Young-diagram inequalities for the SU(4) chain of edge-sharing pentagons

For each n ∈ ℤ, the sites aₙ, bₙ and cₙ have four states (colours), P swaps two sites, and

H = Σₙ [P(aₙ, bₙ₊₁) + P(bₙ, cₙ) + P(cₙ, aₙ₊₁) + P(aₙ, bₙ)].

Bound the ground-state energy per cell, e, in exact rationals.

Bounds and percentage ranges are rounded outwards (lower ends down, upper ends up), but values after ≈ are rounded to the nearest. The gap and percentages come from the printed bounds.

Averaged over n, let x = ⟨P(aₙ, bₙ₊₁)⟩, y = ⟨P(bₙ, cₙ) + P(cₙ, aₙ₊₁)⟩/2 and z = ⟨P(aₙ, bₙ)⟩, so that e = x + 2y + z. A block here is two groups of sites, with one coupling inside each and one between them. The sum P(A) of all swaps in a group equals Σ(column − row) over the boxes of its Young diagram, which has at most four rows and is written by row lengths. The swaps across are P(A; B) = P(A ∪ B) − P(A) − P(B), and α⊗β → γ gives the diagrams of A, B and A ∪ B. A block's lowest level, averaged over its images under the lattice's symmetries, is a linear inequality on the means, and a linear program combines these.

Single bonds give x ≥ −1, y ≥ −1 and z ≥ −1, so e ≥ −1 − 2 − 1 = −4. Such blocks of three, four, five or six gain nothing in x, y and z alone.

Bring in the uncoupled p = ⟨P(aₙ, aₙ₊₁) + P(bₙ, bₙ₊₁)⟩/2, which must cancel in the end:
- P(a₁, b₁, a₂, c₂, b₃; b₂) is least for [221]⊗[1] → [2211], at −5 + 2 = −3, tied with [311]⊗[1] → [3111], so x + y + z + 2p ≥ −3.
- 2P(b₁, b₂; a₁) − P(b₁, b₂) is least for [11]⊗[1] → [111], at 2(−3 + 1) − (−1) = −3, tied with [2]⊗[1] → [21], so 2x + 2z − p ≥ −3.
Then e = (1/5)(x + y + z + 2p) + (2/5)(2x + 2z − p) + (9/5)y ≥ −3/5 − 6/5 − 9/5 = −18/5 = −3.6. An optimal point is x = −4/5, y = −1, z = −4/5, p = −1/5.

Bring in the uncoupled q = ⟨P(aₙ, cₙ) + P(cₙ, bₙ₊₁)⟩/2, r = ⟨P(bₙ, aₙ₊₁)⟩ and t = ⟨P(aₙ, cₙ₊₁) + P(cₙ, bₙ₊₂)⟩/2, which must cancel in the end:
- P(a₁, b₁, c₁, a₂, b₂) is least in [2111], at −1 − 2 − 3 + 1 = −5, so x + 2y + 2z + 2p + 2q + r ≥ −5.
- 3P(a₁, b₁, b₃; c₁, a₂, b₂) + 2P(c₁, a₂, b₂) is least for [21]⊗[21] → [2211], at 3(−5 − 0 − 0) + 2×0 = −15, tied with [3]⊗[111] → [3111], so 6x + 5y + 2z + 9p + 5q + 3r + 3t ≥ −15.
- 3P(a₁, a₂, c₂; b₂) − P(a₁, a₂, c₂) is least for [111]⊗[1] → [1111], at 3(−6 + 3) − (−3) = −6, tied with [21]⊗[1] → [211] and [3]⊗[1] → [31], so 3x + 3y + 3z − p − q − t ≥ −6.
- P(b₁, c₁, b₂, c₂; a₁, a₂) is least for [211]⊗[2] → [2211], at −5 + 2 − 1 = −4, tied with [22]⊗[11] → [2211], [22]⊗[2] → [222] and [31]⊗[11] → [3111], so x + y + 2z + 2q + r + t ≥ −4.
- P(b₁, c₁, b₂, b₃, c₃; a₂) is least for [221]⊗[1] → [2211], at −5 + 2 = −3, tied with [311]⊗[1] → [3111], so x + y + z + r + t ≥ −3.
- P(c₁, b₂, a₃, c₃; a₂, b₃) is least for [211]⊗[2] → [2211], at −5 + 2 − 1 = −4, tied with [22]⊗[11] → [2211], [22]⊗[2] → [222] and [31]⊗[11] → [3111], so y + z + p + t ≥ −2.
- 2P(b₁, a₂; c₁) − P(b₁, a₂) is least for [11]⊗[1] → [111], at 2(−3 + 1) − (−1) = −3, tied with [2]⊗[1] → [21], so 4y − r ≥ −3.
Then e = (5/207)(x + 2y + 2z + 2p + 2q + r) + (4/207)(6x + 5y + 2z + 9p + 5q + 3r + 3t) + (16/69)(3x + 3y + 3z − p − q − t) + (1/23)(x + y + 2z + 2q + r + t) + (25/207)(x + y + z + r + t) + (2/207)(y + z + p + t) + (17/69)(4y − r) ≥ −25/207 − 20/69 − 32/23 − 4/23 − 25/69 − 4/207 − 17/23 = −641/207 ≈ −3.0966. An optimal point is x = −295/414, y = −241/276, z = −44/69, p = −85/414, q = −25/138, r = −34/69, t = −235/828.

All two-group blocks of up to six among nine consecutive sites (ordered a₁, b₁, c₁, a₂, …), with 16 unknowns, give e ≥ −193/63 ≈ −3.0635 from 9 inequalities, a separate certificate that is not printed. The uncoupled p, q, r and t were picked with hindsight, by trying subsets of the means in this program's certificate.

From above, take products of antisymmetrized blocks. A swap is −1 inside one, and between blocks its mean is the chance of equal colours. Periods of 1, 2, 3 and 4 cells were searched.
- Single sites, repeated every cell: give colour 1 to a₁, colour 2 to b₁ and colour 3 to c₁. Then x = 0, y = 0 and z = 0, so e ≤ 0.
- Pairs, repeated every two cells: antisymmetrize a₁b₁ in colours {1, 2}, c₁a₂ in colours {3, 4} and b₂c₂ in colours {3, 4}. Then x = 0, y = (2×0 − 2×1)/4 = −1/2 and z = (−1 + 1/2)/2 = −1/4, so e ≤ −5/4 = −1.25.
- Up to four sites, repeated every four cells: antisymmetrize a₁b₁c₁a₂ in a singlet, b₂c₂a₃b₃ in a singlet and c₃a₄b₄c₄ in a singlet. Then x = 1/4, y = (−6×1 + 2×1/4)/8 = −11/16 and z = (−3×1 + 1/4)/4 = −11/16, so e ≤ −29/16 = −1.8125.

Numerically, weighted clusters of 8 sites certify e ≥ −2.865 (0.7 s for the best cluster tried), and a matrix-product state of bond dimension 32 certifies e ≤ −2.432 (11 s). The gap between the rational bounds −193/63 (from all two-group blocks) and −29/16 is 1.25, about 36% of the best upper bound's depth below the infinite-temperature energy of 1. By the numerical bounds, the rational lower bound's own error is 15 to 51% of that gap.

The matrix-product state has x = −0.570, y = −0.689, z = −0.486, p = 0.141, q = −0.060, r = 0.041 and t = −0.107 (uncertified).